Gap at charge neutrality of a Dirac cone in a rectangular superlattice with plane group p2mm

In the infinite plane, H = σ·p + U + mσz with p = −i∇ and

U = −0.2 C₂
m = 0.1 − 0.3 C₁
C₁ = cos x
C₂ = cos x cos y

The coordinates are the phases of the reciprocal basis vectors b₁ and b₂, the second anticlockwise of the first, and energies are in units of ħ|b₁| times the cone's velocity. Reciprocal vectors G = (h, j) have integer entries, and |G|² = h² + 0.5j². Number the bands in order as …, −1, 1, …, continuing from the bare cones. Bound Δ = min E₁(k) − max E₋₁(k).

Bounds, including those on ‖W‖ and |k| below, are rounded outwards (lower ones down, upper ones up). Percentages and bounds on Δ come from the printed numbers.

Term-by-term estimates bound the two entries of W = U + mσz: −0.4 ≤ 0.1 − 0.3 C₁ − 0.2 C₂ ≤ 0.6 and −0.6 ≤ −0.1 + 0.3 C₁ − 0.2 C₂ ≤ 0.4. So ‖W‖ ≤ 0.6.

H has no lowest level, so a truncated matrix A gives no bound by itself. In the window |E| < 0.58, and for |k| ≤ 0.613, an omitted wave keeps a margin d = |G| − 0.613 − 0.6 − 0.58. If every d is positive, the omitted block of H − E has an inverse between ±1/d, even while W is being switched on. So by the Schur complement, with N states kept, bands −1 and 1 lie between levels N/2 and N/2 + 1 of A − R and the same levels of A + R, where R = Σ W|p⟩⟨p|W/d over the omitted states. A bound counts only if it falls inside the window. Where a coarse search puts the edges:

states | least d | E₋₁ at Γ, in A | certified | E₁ at Γ, in A | certified
22 | (√3 − 0.613) − 1.18 ≈ −0.06 | −0.0903 | no bound | 0.0903 | no bound
46 | (√5.5 − 0.613) − 1.18 ≈ 0.55 | −0.09051 | [−0.09054, −0.09048] | 0.09051 | [0.09048, 0.09054]

In A, E₋₁ is too high with 22 states, and E₁ is too low with 22 states. The lattice's symmetries, with the spin turned to match and time reversed for each reflection, leave 1/4 of the zone, a quadrilateral with corners Γ = (0, 0), Y = (0, 1/2), X = (1/2, 0) and S = (1/2, 1/2).

k | bare cones | E₋₁ | E₁
Γ | 0, 0 | [−0.091, −0.090] | [0.090, 0.091]
Y | −0.35, 0.35 | [−0.361, −0.360] | [0.360, 0.361]
X | −0.50, 0.50 | [−0.370, −0.369] | [0.369, 0.370]
S | −0.61, 0.61 | [−0.504, −0.501] | [0.501, 0.504]

A is affine in k. On a triangle, the top Ritz value of A + R in the centre's states up to band −1 is convex, and so greatest at a corner. Six triangles give E₋₁ ≤ −0.042:

corners | top Ritz value there
Γ, (0, 1/4), (1/4, 1/4) | −0.048, −0.172, −0.271
Γ, (1/4, 0), (1/4, 1/4) | −0.042, −0.223, −0.279
(0, 1/4), Y, (1/4, 1/4) | −0.187, −0.343, −0.249
(1/4, 0), X, (1/4, 1/4) | −0.233, −0.361, −0.267
(1/4, 1/4), Y, S | −0.287, −0.286, −0.475
(1/4, 1/4), X, S | −0.288, −0.331, −0.480

For E₁, add to A − R a large multiple of the projector on the centre's states up to band −1. By its rank, the least eigenvalue is still at most the level that bounds E₁. That is concave, and so least at a corner. Six triangles give E₁ ≥ 0.042:

corners | least eigenvalue there
Γ, (0, 1/4), (1/4, 1/4) | 0.048, 0.171, 0.270
Γ, (1/4, 0), (1/4, 1/4) | 0.042, 0.223, 0.279
(0, 1/4), Y, (1/4, 1/4) | 0.187, 0.342, 0.249
(1/4, 0), X, (1/4, 1/4) | 0.233, 0.361, 0.266
(1/4, 1/4), Y, S | 0.287, 0.285, 0.474
(1/4, 1/4), X, S | 0.288, 0.330, 0.480

Conversely, E₋₁ ≥ −0.09054 at Γ and E₁ ≤ 0.09054 there too, so Δ ≤ 0.18108. The slack is the distance to that, as a share of its size. Now bisect the worst cell repeatedly, each half keeping its parent's bound if that is better.

triangles | max E₋₁ ≤ | min E₁ ≥ | Δ ≥ | slack | time
6 + 6 | −0.042 | 0.042 | 0.084 | 54% | 55 ms
24 + 24 | −0.09017 | 0.09017 | 0.18034 | 0.41% | 0.3 s

So 0.18034 ≤ Δ ≤ 0.18108. Discarding the cells whose bounds rule them out puts the maximum within 0.016 of Γ and the minimum within 0.016 of Γ, up to symmetry.